Delsarte–Yudin bounds for 112 axes on ℝP¹³ with the inverse-cube repulsion 1/r³

N = 112 undirected axes in ℝ¹⁴ act as classical particles. Two at an angle θ have the distance r = sin θ. The energy E sums 1/r³ over all 6216 pairs, and E₀ is its minimum.

Bounds are rounded outwards (lower ones down, upper ones up). Gaps come from the printed bounds.

With t = cos²θ, a pair has f(t) = 1/(1 − t)^(3/2). The zonal polynomials of ℝP¹³ are P₁ = (14t − 1)/13, P₂ = (96t² − 32t + 1)/65, P₃ = (528t³ − 360t² + 54t − 1)/221, P₄ = (18304t⁴ − 19712t³ + 6160t² − 560t + 7)/4199, … By the addition theorem, each structure factor S_k = 1 + (1/56) Σ_pairs P_k(t) is a sum of squares. For h = Σ c_k P_k,
E = 6272 c₀ − 56 h(1) + Σ_pairs (f − h) + 56 Σ_(k≥1) c_k S_k,
so E₀ ≥ 6272 c₀ − 56 h(1) if h ≤ f and c₁, c₂, … ≥ 0.

Where should h touch f? The uniform moments are ⟨t^j⟩ = 1/14, 3/224, 5/1344, … If S₁ to S_m vanished, a particle's 111 partners would have Σ t^j = 112⟨t^j⟩ − 1 = 7, 1/2, −7/12, … up to j = m. Rule m, the Gauss or Radau quadrature for these sums, puts w partners at each root t of a polynomial. As f's derivatives are nonnegative, its Hermite interpolant there is an h ≤ f. Each has c_k ≥ 0, and proves E₀ ≥ 56 Σ w f. The last column is the rule's own 1 + Σ w P_(m+1)(t), which no real configuration can make negative. All entries are calculated from the unrounded t and w.
m | polynomial | t (w) | f(t) | lower bound | S_(m+1)
1 | 111t − 7 | 0.063 (111) | 1.103 | 6854.0 | −0.086
2 | t(14t − 1) | 0 (13), 1/14 (98) | 1.000, 1.118 | 6861.25 | 1.5
At m = 3, 6t² + 63t − 4 has a root outside (0, 1). Rule 2 has S₄ = 0.83, S₅ = 1.0, S₆ = 1.0, S₇ = 0.99, S₈ = 1.0, and nothing negative up to k = 14, so by duality those degrees add nothing.

For an explicit h of degree 2, round the nodes to 0, 0.1, 0.1 (doubled where h is tangent). Calculated unrounded and shown to 6 decimals, f's divided differences are
order 0: 1, 1.171214, 1.171214
order 1: 1.712139, 1.952023
order 2: 2.398838
h = 1 + 1.712139t + 2.398838t(t − 0.1)
= 1 + 1.472256t + 2.398838t²
= 1.137288 + 2.109592 P₁ + 1.624213 P₂.
Here f − h = t(t − 0.1)² f⁽³⁾(ξ)/6 ≥ 0, h(1) = 4.871093 and E₀ ≥ 6860.2.

The best of 680 numerical descents has, numerically, 20 kinds of site, with t from 0 to 0.141. Its verified energy gives 6861.25 ≤ E₀ ≤ 6869.21. Random positions average 7128.2, so the correlation energy (the amount that the upper bound saves) is 259.0. Relative to the correlation energy, the gap is 5.9% at degree 1 and 3.1% at 2.

Of the remaining gap of 7.96, Σ (f − h) supplies 10.1% (all shares are uncertified, and from unrounded values). Here the trial's pairs are assigned to the relaxed optimum's nearest shell in t:
r | partners, relaxed | partners, trial | share of gap
0.964 | 98.0 | 89.14 | 8.9%
1.000 | 13.0 | 21.86 | 1.2%
The S_k supply 89.9%. Forbidding P_k at degree 2 adds the last column to the relative gap. A 0 means zero within the solvers' tolerance.
k | c_k | relaxed S_k | trial S_k | share of gap | loss
1 | 2.07 | 0 | 0.00043 | 0.6% | 249%
2 | 1.51 | 0 | 0.084 | 89.3% | 2.8%

No slack term can exceed the gap, so a ground state has every r ≥ 0.43 (by interval bounds on the last f − h; the trial's least is 0.927) and S₁ ≤ 7.96/(56c₁) ≤ 0.069.